Casimir bounds for Mn₉ as a polyhedron of 7 triangles, 2 quadrilaterals and 1 pentagon

Sites 1, 5, 6 are Mn³⁺ (s = 2); sites 2, 3, 4, 7, 8, 9 are Mn⁴⁺ (s = 3/2). H = Σ J Sᵢ·Sⱼ over 17 bonds (model values, cm⁻¹):
J = 40 on 1–2, 2–8, 3–7, 3–8, 3–9, 4–5, 4–7
J = 20 on 2–3, 3–4, 6–7, 6–8, 7–8, 7–9, 8–9
J = 4 on 1–5, 1–6, 5–6
Bound E₀, the lowest of its 512,000 energies, by splitting H into solvable pieces.

Bounds are rounded outwards (lower ones down, upper ones up). Gaps, the slack and its shares come from the printed numbers.

If H is a sum of pieces, E₀ is at least the sum of their lowest eigenvalues. S(A) sums the spins on the sites A, so S(A)² = Σ s(s+1) + 2Σ Sᵢ·Sⱼ. Two such spins of sizes a and b, coupled to c (written a ⊗ b → c), have S(A)·S(B) = [c(c+1) − a(a+1) − b(b+1)]/2. Images are under (1 5)(2 4)(7 8).

Minimizing each bond, E₀ ≥ −2×40×(3/2)×(2 + 1) − 3×4×2×(2 + 1) − 5×20×(3/2)×(3/2 + 1) − 5×40×(3/2)×(3/2 + 1) − 2×20×(3/2)×(2 + 1) = −1737. That would need S₃·S(2,4,7,8,9) = −5×3.75 = −18.75, below its minimum −12.75.

A star is a site with some of its neighbours. A linear program shares the couplings among stars:
  2 S₇·S(3,4,6,8,9) ≥ −2×(3/2)×(8 + 1) = −27; likewise S₈·S(2,3,6,7,9)
  15 S₃·S(2,7,8,9) ≥ −15×(3/2)×(6 + 1) = −157.5; likewise S₃·S(4,7,8,9)
  4 S₆·S(1,5,7,8) ≥ −4×2×(7 + 1) = −64
  8 S₇·S(3,6,8,9) ≥ −8×(3/2)×(13/2 + 1) = −90; likewise S₈·S(3,6,7,9)
  5 S₂·S(1,3,8) ≥ −5×(3/2)×(5 + 1) = −45; likewise S₄·S(3,5,7)
  10 S₉·S(3,7,8) ≥ −10×(3/2)×(9/2 + 1) = −82.5
  2 S₁·S(2,5) ≥ −2×2×(7/2 + 1) = −18; likewise S₅·S(1,4)
  33 S₂·S(1,8) ≥ −33×(3/2)×(7/2 + 1) = −222.75; likewise S₄·S(5,7)
  6 S₆·S(7,8) ≥ −6×2×(3 + 1) = −48
Pairs in several pieces get their full J: 33 + 5 + 2 = 40 on 1–2, 2–8; 2×2 = 4 on 1–5; 15 + 5 = 20 on 2–3; 2×15 + 8 + 2 = 40 on 3–7; 2×15 + 10 = 40 on 3–9; 8 + 6 + 4 + 2 = 20 on 6–7; 2×8 + 2×2 = 20 on 7–8; 10 + 8 + 2 = 20 on 7–9 (and pairs equivalent by symmetry). So E₀ ≥ −2×27 − 2×157.5 − 64 − 2×90 − 2×45 − 82.5 − 2×18 − 2×222.75 − 48 = −1315. No weights do better: ⟨Sᵢ·Sⱼ⟩ = −4.5 on 1–2, 1–5, 4–5; −4 on 1–6, 5–6, 6–7, 6–8; −2.25 on 2–3, 2–8, 3–4, 3–7, 3–8, 4–7, 7–9, 8–9; −3.75 on 3–9; −2.75 on 7–8 obeys all such inequalities at this energy. But it makes S(3,7,8,9)² = 15 + 2×(−4×2.25 − 3.75 − 2.75) = −16, below its minimum 0.

Adding triangles and tetrahedra:
  2 S(1,5,6)² ≥ 0
  20 S₂·S(1,8) ≥ −20×(3/2)×(7/2 + 1) = −135; likewise S₄·S(5,7)
  10 S(2,3,8)² ≥ 10×(1/2)×(3/2) = 7.5; likewise S(3,4,7)²
  10 S(3,7,9)² ≥ 10×(1/2)×(3/2) = 7.5; likewise S(3,8,9)²
  10 S(6,7,8)² ≥ 0
  20 S₁·S₂ ≥ −20×(3/2)×(2 + 1) = −90; likewise S₄·S₅
Pairs in several pieces get their full J: 2×20 = 40 on 1–2, 2–8, 3–7, 3–9 (and pairs equivalent by symmetry). Subtract the squares' s(s+1) terms, 16×6 + 140×3.75 = 621. So E₀ ≥ −2×135 + 2×7.5 + 2×7.5 − 2×90 − 621 = −1041. Bicliques such as S(3,7)·S(4,8,9) gain nothing.

S(A)², S(B)² and S(A)·S(B) commute, so mixed pieces are solvable too, bonded or not:
  4 S₆·S(1,5,7,8,9) + 0.9 S(1,5,7,8,9)² is least at 2 ⊗ 7/2 → 3/2: 4×(−9) + 0.9×15.75 = −21.825
  −5.4 S(1,5)·S(3,7,8) + 1.1 S(1,5)² + 3.9 S(3,7,8)² is least at 4 ⊗ 5/2 → 13/2: −5.4×10 + 1.1×20 + 3.9×8.75 = 2.125
  16 S(6,9)·S(3,7,8) + 5.1 S(6,9)² + 11.4 S(3,7,8)² is least at 7/2 ⊗ 5/2 → 1: 16×(−11.25) + 5.1×15.75 + 11.4×8.75 = 0.075
  −1.8 S₁·S(3,8,9) + 1.1 S(3,8,9)² is least at 2 ⊗ 3/2 → 7/2: −1.8×3 + 1.1×3.75 = −1.275 [2 images]
  20 S₂·S(1,3,8) + 3.6 S(1,3,8)² is least at 3/2 ⊗ 4 → 5/2: 20×(−7.5) + 3.6×20 = −78 [2 images]
  20 S₂·S(1,8) + 2.2 S(1,8)² is least at 3/2 ⊗ 7/2 → 2: 20×(−6.75) + 2.2×15.75 = −100.35 [2 images]
  −14.2 S₆·S(3,9) + 9.8 S(3,9)² is least at 2 ⊗ 1 → 3: −14.2×2 + 9.8×2 = −8.8
  −6.2 S₇·S(5,8) + 1.8 S(5,8)² is least at 3/2 ⊗ 5/2 → 4: −6.2×3.75 + 1.8×8.75 = −7.5 [2 images]
  −1.8 S₃·S₆ ≥ −1.8×(3/2)×2 = −5.4
Pairs in several pieces get their full J: 2×20 = 40 on 1–2, 2–8; 7.2 − 1.8 − 5.4 = 0 on 1–3; 2.2 + 1.8 = 4 on 1–5; 3.6 + 1.8 − 5.4 = 0 on 1–7; 7.2 + 4.4 + 1.8 − 1.8 − 5.4 − 6.2 = 0 on 1–8; 1.8 − 1.8 = 0 on 1–9; 16 − 1.8 − 14.2 = 0 on 3–6; 22.8 + 7.8 + 7.2 + 2.2 = 40 on 3–7; 19.6 + 16 + 2×2.2 = 40 on 3–9; 16 + 4 = 20 on 6–7; 10.2 + 4 − 14.2 = 0 on 6–9; 22.8 + 7.8 + 1.8 − 2×6.2 = 20 on 7–8; 16 + 2.2 + 1.8 = 20 on 7–9 (and pairs equivalent by symmetry). Subtract the squares' s(s+1) terms, 24.3×6 + 102.3×3.75 = 529.425. So E₀ ≥ −21.825 + 2.125 + 0.075 − 2×1.275 − 2×78 − 2×100.35 − 8.8 − 2×7.5 − 5.4 − 529.425 = −937.5.

Any state's mean energy bounds E₀ from above. A collinear state with 2, 3, 4, 6 down frustrates 1–5, 2–3, 3–4, 7–8, 7–9, 8–9 and gives −2×120 − 5×90 − 2×60 − 2×16 + 16 + 5×45 = −601. In a coupled state Sᵢ acts as gᵢS(A) (projection theorem), with g = 1 at first. Joining A to B adds the energy K times the product S(A)·S(B), where K = Σ J gᵢgⱼ over the bonds between them:
  Align S(1,8) to 7/2: g = 3/7 for s = 3/2 and 4/7 for s = 2.
  Align S(5,7) to 7/2: g = 3/7 for s = 3/2 and 4/7 for s = 2.
  S₃ with S₉, 3/2 ⊗ 3/2 → 1: product (2 − 3.75 − 3.75)/2 = −2.75, K = 40, energy −110; g scales by 1/2 and 1/2.
  S(3,9) with S₆, 1 ⊗ 2 → 3: product (12 − 2 − 6)/2 = 2, K = 0, energy 0; g scales by (2 + 2)/12 = 1/3 and 2/3.
  S₄ with S(5,7), 3/2 ⊗ 7/2 → 2: product (6 − 3.75 − 15.75)/2 = −6.75, K = 40×(4/7) + 40×(3/7) = 40, energy −270; g scales by (3.75 − 6.75)/6 = −1/2 and 3/2.
  S(1,8) with S₂, 7/2 ⊗ 3/2 → 2: product (6 − 15.75 − 3.75)/2 = −6.75, K = 40×(4/7) + 40×(3/7) = 40, energy −270; g scales by (15.75 − 6.75)/6 = 3/2 and −1/2.
  S(1,2,8) with S(4,5,7), 2 ⊗ 2 → 4: product (20 − 6 − 6)/2 = 4, K = 4×(6/7)×(6/7) + 20×(9/14)×(9/14) = 549/49, energy 2196/49; g scales by 1/2 and 1/2.
  S(1,2,4,5,7,8) with S(3,6,9), 4 ⊗ 3 → 1: product (2 − 20 − 12)/2 = −15, K = 2×4×(3/7)×(2/3) + 2×20×(−1/4)×(1/6) + 2×40×(1/6)×(9/28) + 2×20×(9/28)×(2/3) + 2×20×(1/6)×(9/28) = 328/21, energy −1640/7.
So E₀ ≤ −110 − 2×270 + 2196/49 − 1640/7 = −41134/49, with S = 1.

method | certified E₀ | relative gap to −867.48
17 bonds | ≥ −1737.00 | 100%
+ 109 stars | ≥ −1315.00 | 52%
+ 9 triangles and tetrahedra | ≥ −1041.00 | 20%
+ 14 bicliques | ≥ −1041.00 | 20%
13 pieces as above | ≥ −937.50 | 8.1%
best mixed pieces found (0.4 s) | ≥ −929.76 | 7.2%
SDP, ⟨O†O⟩ ≥ 0 for O linear in the spins (21 moments, <0.1 s) | ≥ −1077.00 | 24%
SDP, O quadratic (372 moments, 0.3 s) | ≥ −881.08 | 1.6%
collinear | ≤ −601.00 | 31%
coupled | ≤ −839.46 | 3.2%
matrix-product state (60 multiplets kept, S = 0, 1 s) | ≤ −867.48 | 0

Uncertified ⟨Sᵢ·Sⱼ⟩, averaged over images, in the matrix-product state (coupled state in brackets): −4.03 (−3.86) on 1–2, −1.20 (2.94) on 1–5, −2.64 (−4.29) on 1–6, 0.02 (0.63) on 2–3, −2.45 (−2.89) on 2–8, −1.14 (−0.80) on 3–7, −2.70 (−2.75) on 3–9, −3.12 (−3.21) on 6–7, 0.95 (1.65) on 7–8, −0.49 (−0.80) on 7–9. The last split's slack, −867.48 + 937.5 = 70.02, divides among its pieces by how far their means in that state (from unrounded correlations) exceed their minima:
piece | mean | minimum | share with images
16 S(6,9)·S(3,7,8) + 5.1 S(6,9)² + 11.4 S(3,7,8)² | 16.4 | 0.075 | 23%
20 S₂·S(1,3,8) + 3.6 S(1,3,8)² | −70.6 | −78 | 21%
−5.4 S(1,5)·S(3,7,8) + 1.1 S(1,5)² + 3.9 S(3,7,8)² | 15.2 | 2.125 | 19%
20 S₂·S(1,8) + 2.2 S(1,8)² | −96.6 | −100.35 | 11%
−6.2 S₇·S(5,8) + 1.8 S(5,8)² | −3.9 | −7.5 | 10%
−1.8 S₁·S(3,8,9) + 1.1 S(3,8,9)² | 0.4 | −1.275 | 5%
−1.8 S₃·S₆ | −2.5 | −5.4 | 4%
−14.2 S₆·S(3,9) + 9.8 S(3,9)² | −6.1 | −8.8 | 4%
4 S₆·S(1,5,7,8,9) + 0.9 S(1,5,7,8,9)² | −19.5 | −21.825 | 3%